One electron on the bare nuclei of C₄H₄O₃ (SMILES O=C/C=C/C(=O)O)

The 11 nuclei of C₄H₄O₃ are fixed by this idealized Z-matrix, in bohr and degrees:
O1
C2 O1 2.3
C3 C2 2.8 O1 121
C4 C3 2.55 C2 120 O1 180
C5 C4 2.75 C3 119 C2 180
O6 C5 2.3 C4 127 C3 0
O7 C5 2.55 C4 110 C3 180
H8 C2 2.1 O1 122 C3 180
H9 C3 2.05 C2 117 O1 0
H10 C4 2.05 C3 124 C2 0
H11 O7 1.85 C5 104 C4 180
One nonrelativistic electron in ℝ³ has H = −½Δ − Σ Zᵢ/rᵢ in atomic units. We enclose the deepest levels of this ion, C₄H₄O₃⁵¹⁺.

Bounds are rounded outwards (lower ones down, upper ones up). Percentages come from the printed numbers.

Near a nucleus Z, the other 10 attract by Φ + U₁ + U₂ + …, where the multipole Uₗ has the angular mean square (Mₗrˡ)²/(2l+1), so M₁ is the field. Its 1s level should be near e = −Z²/2 − Φ. Distances are shown rounded, but all sums use them unrounded.
O1: Φ = 6/2.3 + 6/4.45 + 6/6.72 + 6/9.01 + 8/9.63 + 8/11.0 + 1/3.85 + 1/4.92 + 1/7.44 + 1/12.5 ≈ 7.750, so e ≈ −39.750. The fields, 1.1 from C2, 0.30 from C3, 0.13 from C4, 0.086 from O6 and 6 more, combine to M₁ = 1.84; M₂ = 0.580 and M₃ = 0.222.
C2: Φ = 8/2.3 + 6/2.8 + 6/4.63 + 6/7.16 + 8/8.18 + 8/8.97 + 1/2.1 + 1/4.15 + 1/5.15 + 1/10.5 ≈ 10.630, so e ≈ −28.630. The fields, 1.5 from O1, 0.77 from C3, 0.28 from C4, 0.23 from H8 and 6 more, combine to M₁ = 1.01; M₂ = 0.758 and M₃ = 0.367.
C3: Φ = 8/4.45 + 6/2.8 + 6/2.55 + 6/4.57 + 8/5.38 + 8/6.71 + 1/4.19 + 1/2.05 + 1/4.07 + 1/8.03 ≈ 11.384, so e ≈ −29.384. The fields, 0.92 from C4, 0.77 from C2, 0.40 from O1, 0.29 from C5 and 6 more, combine to M₁ = 0.776; M₂ = 0.616 and M₃ = 0.236.
C4: Φ = 8/6.72 + 6/4.63 + 6/2.55 + 6/2.75 + 8/4.52 + 8/4.34 + 1/5.04 + 1/4.05 + 1/2.05 + 1/5.89 ≈ 11.733, so e ≈ −29.733. The fields, 0.92 from C3, 0.79 from C5, 0.42 from O7, 0.39 from O6 and 6 more, combine to M₁ = 0.991; M₂ = 0.617 and M₃ = 0.247.
C5: Φ = 8/9.01 + 6/7.16 + 6/4.57 + 6/2.75 + 8/2.3 + 8/2.55 + 1/7.78 + 1/5.05 + 1/4.11 + 1/3.49 ≈ 12.693, so e ≈ −30.693. The fields, 1.5 from O6, 1.2 from O7, 0.79 from C4, 0.29 from C3 and 6 more, combine to M₁ = 0.238; M₂ = 0.826 and M₃ = 0.464.
O6: Φ = 8/9.63 + 6/8.18 + 6/5.38 + 6/4.52 + 6/2.3 + 8/4.26 + 1/9.26 + 1/4.93 + 1/6.25 + 1/4.25 ≈ 9.195, so e ≈ −41.195. The fields, 1.1 from C5, 0.44 from O7, 0.29 from C4, 0.21 from C3 and 6 more, combine to M₁ = 2.05; M₂ = 0.601 and M₃ = 0.224.
O7: Φ = 8/11.0 + 6/8.97 + 6/6.71 + 6/4.34 + 6/2.55 + 8/4.26 + 1/9.09 + 1/7.52 + 1/4.59 + 1/1.85 ≈ 8.899, so e ≈ −40.899. The fields, 0.92 from C5, 0.44 from O6, 0.32 from C4, 0.29 from H11 and 6 more, combine to M₁ = 1.78; M₂ = 0.471 and M₃ = 0.195.

Cutting space into disjoint balls and their exterior, with Neumann conditions, lowers every level. For a nucleus alone in a ball of radius d, the slopes of hydrogen's regular s and p solutions at Zd give floors, in units of Z²: O (d = 1) has its first two levels above −0.501×64 and −0.159×64; C (d = 0.8) has its first two levels above −0.509×36 and −0.193×36; H (d = 0.5) has no level under −3.056. In C5's ball the others attract by at most Σ Z/(distance − 0.8) ≈ 8/8.21 + 6/6.36 + 6/3.77 + 6/1.95 + 8/1.5 + 8/1.75 + 1/6.98 + 1/4.25 + 1/3.31 + 1/2.69, which rounds up to 17.6. The exterior's potential is harmonic, so it is lowest on some ball's surface. For each ball, here are that attraction, the floors under its first two levels, and the floor under the potential on its surface.
ball | others | first | second | surface
O1 | 10.8 | −42.9 | −21.0 | −18.8
C2 | 14.4 | −32.8 | −21.4 | −21.9
C3 | 14.9 | −33.3 | −21.9 | −22.4
C4 | 15.4 | −33.8 | −22.4 | −22.9
C5 | 17.6 | −36.0 | −24.6 | −25.1
O6 | 12.8 | −44.9 | −23.0 | −20.8
O7 | 12.5 | −44.6 | −22.7 | −20.5
H9 (the worst H) | 13.8 | −16.9 | – | −15.8
So at most 7 levels lie under ρ = −25.1, set by C5's surface, and the ground energy is at least −44.9, against −1352 for the united atom.

With that count, Temple's lower bound lies about σ²/(−25.1 − e) under the energy of a trial function with variance σ². A plain 1s has σ² ≈ M₁²/Z² + 9M₂²/2Z⁴ + 45M₃²/Z⁶. The factor 1 + Σ Uₗ(1/(lZ²) + r/((l+1)Z)), over l ≤ L, cancels those multipoles and gains about 9M₁²/4Z⁴ + 15M₂²/2Z⁶ + 525M₃²/8Z⁸.
O1: σ² ≈ 1.84²/64 + 0.580²/910 + 0.222²/5825 ≈ 0.053, and with every remainder bounded it is at most 0.054, costing 0.054/14.7 = 0.0037. Polarizing gains 0.0019 + 9.6×10⁻⁶ + 1.9×10⁻⁷, and leaves σ² ≤ 0.00054, 4.1×10⁻⁵, 2.9×10⁻⁵ for L = 1, 2, 3.
C2: σ² ≈ 1.01²/36 + 0.758²/288 + 0.367²/1037 ≈ 0.030, and with every remainder bounded it is at most 0.032, costing 0.032/3.53 = 0.0091. Polarizing gains 0.0018 + 9.2×10⁻⁵ + 5.3×10⁻⁶, and leaves σ² ≤ 0.0023, 0.00025, 6.6×10⁻⁵ for L = 1, 2, 3.
C3: σ² ≈ 0.776²/36 + 0.616²/288 + 0.236²/1037 ≈ 0.018, and with every remainder bounded it is at most 0.019, costing 0.019/4.28 = 0.0044. Polarizing gains 0.0010 + 6.1×10⁻⁵ + 2.2×10⁻⁶, and leaves σ² ≤ 0.0015, 9.7×10⁻⁵, 2.3×10⁻⁵ for L = 1, 2, 3.
C4: σ² ≈ 0.991²/36 + 0.617²/288 + 0.247²/1037 ≈ 0.029, and with every remainder bounded it is at most 0.029, costing 0.029/4.63 = 0.0063. Polarizing gains 0.0017 + 6.1×10⁻⁵ + 2.4×10⁻⁶, and leaves σ² ≤ 0.0015, 0.00012, 3.7×10⁻⁵ for L = 1, 2, 3.
C5: σ² ≈ 0.238²/36 + 0.826²/288 + 0.464²/1037 ≈ 0.0042, and with every remainder bounded it is at most 0.0044, costing 0.0044/5.59 = 0.00079. Polarizing gains 9.8×10⁻⁵ + 0.00011 + 8.4×10⁻⁶, and leaves σ² ≤ 0.0028, 0.00029, 3.2×10⁻⁵ for L = 1, 2, 3.
O6: σ² ≈ 2.05²/64 + 0.601²/910 + 0.224²/5825 ≈ 0.066, and with every remainder bounded it is at most 0.067, costing 0.067/16.1 = 0.0042. Polarizing gains 0.0023 + 1.0×10⁻⁵ + 2.0×10⁻⁷, and leaves σ² ≤ 0.00062, 5.7×10⁻⁵, 4.4×10⁻⁵ for L = 1, 2, 3.
O7: σ² ≈ 1.78²/64 + 0.471²/910 + 0.195²/5825 ≈ 0.050, and with every remainder bounded it is at most 0.050, costing 0.050/15.8 = 0.0032. Polarizing gains 0.0017 + 6.3×10⁻⁶ + 1.5×10⁻⁷, and leaves σ² ≤ 0.00037, 3.4×10⁻⁵, 2.5×10⁻⁵ for L = 1, 2, 3.

Lehmann's method treats the 7 functions together: if (H−λ)(H−ρ) is negative on the span of m of them, m levels lie between λ and ρ. Terms between sites are bounded by Cauchy–Schwarz. This and Ritz's upper bounds take 1.0 s of interval arithmetic. The table has each level's enclosure without polarization, its widths before rounding as L grows, and the best enclosure.
level | near | L=0 | widths at L=1, 2, 3 | best | width/Φ
1 | O6 | [−41.1995, −41.1952] | 4×10⁻⁵, 3×10⁻⁶, 2×10⁻⁶ | [−41.197610, −41.197606] | 4×10⁻⁵%
2 | O7 | [−40.9025, −40.8992] | 2×10⁻⁵, 2×10⁻⁶, 1×10⁻⁶ | [−40.901051, −40.901049] | 2×10⁻⁵%
3 | O1 | [−39.7534, −39.7497] | 4×10⁻⁵, 3×10⁻⁶, 2×10⁻⁶ | [−39.751633, −39.751630] | 4×10⁻⁵%
4 | C5 | [−30.69375, −30.69297] | 0.0005, 5×10⁻⁵, 8×10⁻⁶ | [−30.693197, −30.693188] | 7×10⁻⁵%
5 | C4 | [−29.7398, −29.7334] | 0.0003, 3×10⁻⁵, 1×10⁻⁵ | [−29.73525, −29.73523] | 0.0002%
6 | C3 | [−29.3878, −29.3835] | 0.0004, 3×10⁻⁵, 8×10⁻⁶ | [−29.384640, −29.384631] | 8×10⁻⁵%
7 | C2 | [−28.6385, −28.6296] | 0.0007, 7×10⁻⁵, 2×10⁻⁵ | [−28.63151, −28.63148] | 0.0003%

The O levels spread over at least 1.44, from O6 up to O1. The C levels spread over at least 2.06, from C5 up to C2. To more digits O6's e is in [−41.1952697, −41.1952696], so level 1 lies between 0.00233 and 0.00235 below it. The balls' −44.9 was 9.0% too low.